Enclosing the natural occupation numbers of trans-nitrous acid

trans-Nitrous acid, HONO, is a chain H–O–N–O′ with dihedral angle τ (0° is cis), with z pointing from O to N and H in the yz plane on the +y side. It has O–H = 0.97 Å, O–N = 1.40 Å, O′–N = 1.17 Å, ∠HON = 103°, ∠O′NO = 111° and τ = 180°. Ĥ is the Coulomb Hamiltonian of 14 electrons (10 more are frozen) in 10 orbitals: 6a′² 7a′² 8a′² 1a″² 9a′² 2a″² 10a′² of Hartree–Fock (RHF) in cc-pVDZ, and the lowest 3 of the 4 virtual combinations closest to the STO-3G space. Its rounded integrals define a finite-basis problem, not the continuum one. Energies are in mEh, with totals counted from E(RHF) = −204.658 Eh. The Fock levels are 6a′ −941 (37% on O′), 7a′ −784, 8a′ −725 (45% on O′), 1a″ −681 (40% on N), 9a′ −615 (47% on O), 2a″ −519 (67% on O), 10a′ −451 (46% on O′), 3a″ 158 (57% on N), 11a′ 431 (50% on N) and 12a′ 521 (58% on H). Percentages are uncertified weights of orbitals on atoms and, below, of vectors in excitations i → a of the RHF determinant (only the largest are listed).

ψ is the lowest of 2528 ¹A′ states (in Cs), and n₁ ≥ … ≥ n₁₀ are the eigenvalues of its spin-summed one-electron density matrix. Given sharp floors L under its energy and β under the next level, bound them from the energies E and occupations of trial states φ: configuration interaction truncated by excitation rank. Bounds are rounded outwards. Widths are taken from the printed bounds; other table entries, intermediate steps and diagnostics use unrounded values.

As an exception, sums of occupations come from their rounded bounds. The margin (±) from Weyl's inequality is rounded up.

The second ¹A′ level (62% 2a″ → 3a″), rounded down, is β = 195. A verified Cholesky factorization of Ĥ − β plus a rank-one term proves that only ψ lies below it (this step needs the whole matrix, and is not timed below). A converged Temple bound gives L ≈ −105.8994. By Eckart, the angle between φ and ψ has sin²θ ≤ (E − L)/(β − L). Half of any orbital's occupation is a probability, sin²α, and no measurement separates two states by more than their angle, so α moves by at most θ. By min–max this holds for each n_k.

CISD lies 7.2573 above L, so θ ≤ arcsin √(7.2573/300.899) ≈ 0.1560. Its n₈ = 0.0835 has α = 0.2058, so ψ's lies between 2 sin²(0.2058 − θ) and 2 sin²(0.2058 + θ), in [0.004, 0.251]. Its n₇ = 1.9337 has α = 1.3877, so ψ's lies between 2 sin²(1.3877 − θ) and 2 sin²(1.3877 + θ), in [1.778, 1.999]. Weyl's inequality with the trace distance gives only n₈ = 0.0835 ± 0.311, which does not even prove it positive. The last column divides by the uncertified true n₈ = 0.100.
φ | dimension | ms to find φ | E − L | θ ≤ | true θ (uncertified) | n₇ of φ | of ψ | n₈ of φ | of ψ | width/n₈
RHF | 1 | <0.1 | 106 | 0.636 | 0.30 | 2 | [1.296, 2] | 0 | [0, 0.704] | 7.0
CISD | 136 | 2 | 7.26 | 0.156 | 0.066 | 1.9337 | [1.778, 1.999] | 0.0835 | [0.004, 0.251] | 2.5
CISDT | 604 | 49 | 3.39 | 0.107 | 0.038 | 1.9298 | [1.831, 1.987] | 0.0923 | [0.024, 0.202] | 1.8
CISDTQ | 1528 | 720 | 0.118 | 0.0199 | 0.0059 | 1.9238 | [1.907, 1.939] | 0.0998 | [0.083, 0.118] | 0.35
CISDTQ5 | 2268 | 2500 | 0.0206 | 0.00829 | 0.0023 | 1.9237 | [1.917, 1.930] | 0.1001 | [0.092, 0.108] | 0.16

With CISDTQ5's θ ≤ 0.00829:
occupation | φ's natural orbital | in φ | α | in ψ
n₁ | 65% 8a′ | 1.9988 | 1.5467 | [1.9978, 1.9995]
n₂ | 40% 7a′ | 1.9950 | 1.5209 | [1.9932, 1.9966]
n₃ | 69% 9a′ | 1.9874 | 1.4914 | [1.9846, 1.9900]
n₄ | 52% 1a″ | 1.9836 | 1.4803 | [1.9805, 1.9865]
n₅ | 33% 7a′ | 1.9823 | 1.4767 | [1.9790, 1.9853]
n₆ | 66% 10a′ | 1.9604 | 1.4296 | [1.9556, 1.9649]
n₇ | 52% 2a″ | 1.9237 | 1.3742 | [1.917, 1.930]
n₈ | 100% 3a″ | 0.1001 | 0.2256 | [0.092, 0.108]
n₉ | 88% 11a′ | 0.0500 | 0.1587 | [0.044, 0.056]
n₁₀ | 88% 12a′ | 0.0186 | 0.0966 | [0.0155, 0.0220]

The weak occupations, from n₈ on, add up to [0.151, 0.186], while 14 less the others gives [0.147, 0.193]. Between 0.02 and 1.98, a common rule for choosing active orbitals, lie n₆ to n₉, and n₅ and n₁₀ remain undecided. Lowering L by 0.1 would widen n₈ to [0.083, 0.119], by 1 to [0.055, 0.157] and by 10 to [0.004, 0.313].

Varying O–N, with new orbitals, CISDTQ5 gives:
O–N | E − L | β − L | θ ≤ | n₇ of φ | of ψ | n₈ of φ | of ψ
1.20 Å | 0.00724 | 394 | 0.00429 | 1.9353 (2a″) | [1.9322, 1.9383] | 0.0842 (3a″) | [0.0808, 0.0877]
1.40 Å | 0.0206 | 301 | 0.00829 | 1.9237 (2a″) | [1.917, 1.930] | 0.1001 (3a″) | [0.092, 0.108]
1.60 Å | 0.0443 | 211 | 0.0145 | 1.9204 (1a″) | [1.908, 1.932] | 0.1090 (3a″) | [0.096, 0.123]
1.90 Å | 0.0864 | 117 | 0.0272 | 1.8338 (10a′) | [1.802, 1.863] | 0.1979 (11a′) | [0.166, 0.232]
2.20 Å | 0.128 | 65 | 0.0444 | 1.7157 (10a′) | [1.651, 1.775] | 0.3184 (11a′) | [0.256, 0.386]